Moment hierarchy for the spin-1/2 XXZ model in a field on the square-kagome lattice with the diagonals of its squares, J = (1, 1, 1), Δ = 1.5, h = 6

Spins 1/2 with Pauli matrices X, Y, Z sit on the infinite square-kagome lattice with the diagonals of its squares. Its 2D cell has six sites (A1 to A4, B1, B2), and B2(−1,0) is B2 shifted by (−1,0) cells. Each cell's 14 bonds form three symmetry classes:
class 1, J₁ = 1: A1–B1, A1–B2(−1,0), A2–B1(0,−1), A2–B2, A3–B1(0,−1), A3–B2(−1,0), A4–B1, A4–B2 (making a connected net)
class 2, J₂ = 1: A1–A3, A1–A4, A2–A3, A2–A4 (making squares)
class 3, J₃ = 1: A1–A2, A3–A4 (diagonals, making dimers)
H = Σ J (XᵢXⱼ + YᵢYⱼ + Δ ZᵢZⱼ) − h Σ Zᵢ counts each bond once, with Δ = 1.5 and h = 6. Bound the ground-state energy per site, e.

Bounds and proved ranges are rounded outwards (lower ends down, upper ends up), and the levels in the term-by-term sum down; a tiny safety margin can shift even round values. Gaps and percentages come from the printed numbers.

Let t₁, t₂, t₃ be the means of ⟨XX + YY⟩ over each class, z₁, z₂, z₃ those of ⟨ZZ⟩ over each class and m(A), m(B) those of ⟨Z⟩ over each letter's sites. Then e = (4/3)t₁ + (2/3)t₂ + (1/3)t₃ + 2z₁ + z₂ + 0.5 z₃ − 4m(A) − 2m(B). Averaged over spin rotations about z, a bond has ⟨XX⟩ = ⟨YY⟩ = t/2. Let each bond take the field 1.2 |J| from an A site and 1.5 |J| from a B site. One bond splits into blocks with ZZ = −1 and 1, with levels −1.5 ± √4.09, −1.2, 4.2 in class 1; −3.5, 0.5, −0.9, 3.9 in classes 2 and 3. Term by term, e ≥ −(4/3) × 3.5224 − 3.5 > −8.1966.

Any state bounds e from above. These repeat a unit along the given cell vectors, perhaps with commuting or disjoint gates on top, so that interval arithmetic can evaluate them on the infinite lattice.
optimized unit | repeated by | e ≤
twelve unentangled spins | (1,1) (1,−1) | −3.1751
twelve spins with 28 commuting gates exp(−iθSᶻSᶻ), one a bond, in local axes | (1,1) (1,−1) | −3.5128
one 13-site and one 11-site cluster | (2,−2) (1,1) | −3.5823
one 13-site and one 11-site cluster joined by five 4-site gates | (2,0) (1,−2) | −3.6389

The matrix ⟨P†Q⟩ over any list of operators is positive semidefinite in every state. A ground state averaged over symmetries keeps its energy, so entries can be equated under translations and 8 point operations, and many vanish or coincide by spin symmetries and time reversal. Optimizing over the remaining entries, or moments, is a semidefinite program, whose dual certificate is verified in interval arithmetic. Lists are centred on A1 and B1, with 1 included, and reach is the sum of an operator's sites' distances from the centre, in bonds. For example, with A1, B1, A3, A2 as sites 0 to 3, the matrix's real part includes
P \ Q | X₀ | X₁ | X₂ | iZ₀Y₂ | iZ₀Y₃
X₀ | 1 | (1/2)t₁ | (1/2)t₂ | (1/2)t₂ | (1/2)t₃
X₁ | (1/2)t₁ | 1 | ⟨X₁X₂⟩ | 0 | 0
X₂ | (1/2)t₂ | ⟨X₁X₂⟩ | 1 | −z₂ | 0
iZ₀Y₂ | (1/2)t₂ | 0 | −z₂ | 1 | (1/2)t₂
iZ₀Y₃ | (1/2)t₃ | 0 | 0 | (1/2)t₂ | 1

rung | operators added (how many at each centre) | moments | e ≥ | relative gap to −3.6389 | seconds
1 | X, Y, Z to reach 1 (18+15); H's own bond strings to reach 1 (15+12) | 34 | −4.2583 | 17% | <0.1
2 | X, Y, Z to reach 2 (36+39); H's own bond strings to reach 3 (54+54) | 322 | −4.2462 | 17% | 0.2
3 | other Pauli strings on bonds to reach 2 (60+36) | 394 | −3.9814 | 9.4% | 0.3
4 | products of spins two steps apart to reach 2 (99+108) | 827 | −3.8750 | 6.5% | 1
5 | three-spin products to reach 2 (270+162) | 1136 | −3.8386 | 5.5% | 5
6 | other Pauli strings on bonds to reach 3 (108+108); products of spins two steps apart to reach 3 (171+144); three-spin products to reach 3 (621+486) | 4220 | −3.8037 | 4.5% | 51
Three-spin products live on connected triples.

Starting from rung 5's −3.8386, each group of operators is either dropped or extended by one shell, and the extensions' gains were used to choose rung 6:
operators | e ≥ if dropped | next reach (how many) | moments | e ≥ if extended
X, Y, Z | −3.8412 | 3 (72+69) | 1950 | −3.8297
H's own bond strings | −3.8456 | 4 (60+72) | 1438 | −3.8357
other Pauli strings on bonds | −3.8412 | 3 (108+108) | 1742 | −3.8264
products of spins two steps apart | −3.8544 | 3 (171+144) | 1796 | −3.8272
three-spin products | −3.8750 | 3 (621+486) | 3047 | −3.8103
Dropping three-spin products costs most, 0.0364 or 18% of that rung's gap. Of the extensions that were run, that of three-spin products gains most, 0.0283 or 14% of that rung's gap. Adding other Pauli strings on bonds gained 0.2648 at first, but only 0.0026 of that is lost by dropping them now.

Rung 6 raises the −8.1966 found by hand to −3.8037, with a separate certificate that isn't printed. So −3.8037 ≤ e ≤ −3.6389, which is 0.4638 to 0.6286 below the unentangled state's −3.1751. Diagonalizing 12 sites with periods (1,1) (1,−1) gives an uncertified −3.7130. Minimizing and maximizing a mean under rung 5 and e ≤ −3.6389 bounds it too.
symmetry-averaged mean | rung 6, uncertified | best trial state | proved range
t₁ | −0.615 | −0.463 | −0.882 to −0.271
t₂ | −0.069 | −0.224 | −0.687 to 0.331
t₃ | −0.621 | −0.273 | not run
z₁ | −0.119 | −0.080 | not run
z₂ | 0.069 | 0.024 | not run
z₃ | −0.049 | 0.024 | not run
m(A) | 0.436 | 0.455 | not run
m(B) | 0.397 | 0.419 | −0.238 to 0.882
XX on A1–B2 (2 steps) | 0.160 | not run | −0.092 to 0.317
XX on A1–A3(0,1) (2 steps) | 0.138 | not run | −0.290 to 0.533
XX on A1–B1(−1,0) (3 steps) | 0.017 | not run | −0.577 to 0.564
XX on A1–A1(1,0) (3 steps) | −0.122 | not run | not run
XX on A1–A2(−1,1) (4 steps) | 0.014 | not run | not run

At other values of h, rung 5 and a state with commuting gates, its repeating unit and angles chosen afresh for each row, give these bounds, beside some of the rung's uncertified means:
h | e ≥ | e ≤ | relative gap | m(A) | m(B) | XX on A1–B2
0 | −2.6660 | −2.1874 | 22% | 0.00 | 0.00 | 0.19
2 | −2.7695 | −2.3897 | 16% | 0.08 | 0.21 | 0.18
4 | −3.1645 | −2.8395 | 11% | 0.27 | 0.28 | 0.16
8 | −4.9131 | −4.7515 | 3.4% | 0.62 | 0.79 | 0.15
10 | −6.5001 | −6.4999 | 0.0031% | 1.00 | 1.00 | 0.00
14 | −10.5001 | −10.4999 | 0.0019% | 1.00 | 1.00 | 0.00